Two strictly correlated electrons in a double dot

In the continuous plane, the density ρ is a sum of normalized Gaussians ∝ exp(−a|r − R|²) with centres R on the z axis: weight 1.75 with a = 1 at z = 0 and weight 0.25 with a = 2 at z = 2. At distance d the two electrons repel with 1/d. V is the least mean repulsion of any plan, a joint distribution of their positions with density ρ.

Bounds on V are rounded outwards (lower ones down, upper ones up). Percentages come from the printed numbers.

Let s be the distance from the z axis. Each electron has ⟨z⟩ = 0.25, a variance of 0.906 in z, and ⟨s²⟩ = 0.469. The mean d² is at most 4(0.906 + 0.469), which would need a fixed centre of mass. As 1/d is falling and convex in d², V ≥ 0.426, which misses by 14% of V (in percentages, the best upper bound below stands for V). Independent electrons would repel by 1.11 (uncertified).

Putting them on opposite sides of the axis keeps ρ and maximizes d² = (z − z′)² + (s + s′)², which leaves a transport problem in the half-plane of (z, s). On a mesh, a plan that pairs cells gives an upper bound. A bilinear Kantorovich potential with u(r) + u(r′) ≤ 1/d everywhere gives V ≥ ∫ρu. Both allow for the curvature of 1/d, at most 2/d³, inside the cells, and for the density beyond the mesh.
cells | V ≥ | V ≤ | gap/V | time
18×6 | 0.442 | 0.507 | 13% | 0.3 s
30×10 | 0.4844 | 0.4994 | 3.0% | 0.6 s
48×16 | 0.4930 | 0.4974 | 0.89% | 3 s
72×24 | 0.49497 | 0.49663 | 0.33% | 27 s
108×36 | 0.49565 | 0.49635 | 0.14% | 240 s

Moving the dots, with their shapes fixed (72×24 cells):
centres | V ≥ | V ≤
0, 0.5 | 0.5770 | 0.5795
0, 1 | 0.5503 | 0.5526
0, 3 | 0.4610 | 0.4627

The rest is uncertified, from the finest mesh. For an electron at a given z, the table has the density per unit length, the mean number to its left, its partner's mean position and distance, u on and off the axis, and half the Hartree potential on the axis, which an independent partner would give. Only the potentials' slopes are comparable.
z | per length | number to the left | partner's z | distance | u, s = 0 | u, s = 0.5 | ½v_H
−1 | 0.36 | 0.14 | 0.6 | 1.9 | 0.222 | 0.190 | 1.04
−0.5 | 0.77 | 0.42 | 1.0 | 2.0 | 0.351 | 0.314 | 1.43
0 | 0.99 | 0.88 | 1.1 | 2.1 | 0.442 | 0.391 | 1.62
0.5 | 0.77 | 1.33 | −0.7 | 1.9 | 0.416 | 0.352 | 1.46
1 | 0.39 | 1.62 | −0.6 | 1.9 | 0.276 | 0.238 | 1.15
1.5 | 0.23 | 1.76 | −0.4 | 2.1 | 0.147 | 0.124 | 0.92
2 | 0.22 | 1.87 | −0.2 | 2.3 | 0.044 | 0.028 | 0.79
2.5 | 0.12 | 1.96 | 0.03 | 2.5 | −0.042 | −0.053 | 0.62

The plan has a correlation coefficient of −0.46 along the axis and −0.68 across it. Its mean d² is 4.226, against the limit of 5.50, and d has mean 2.041 and spread 0.25. With 1.62 electrons below z = 1, both lie on one side of it with probability 0.62; the least possible is 0.62, and independence gives 0.69.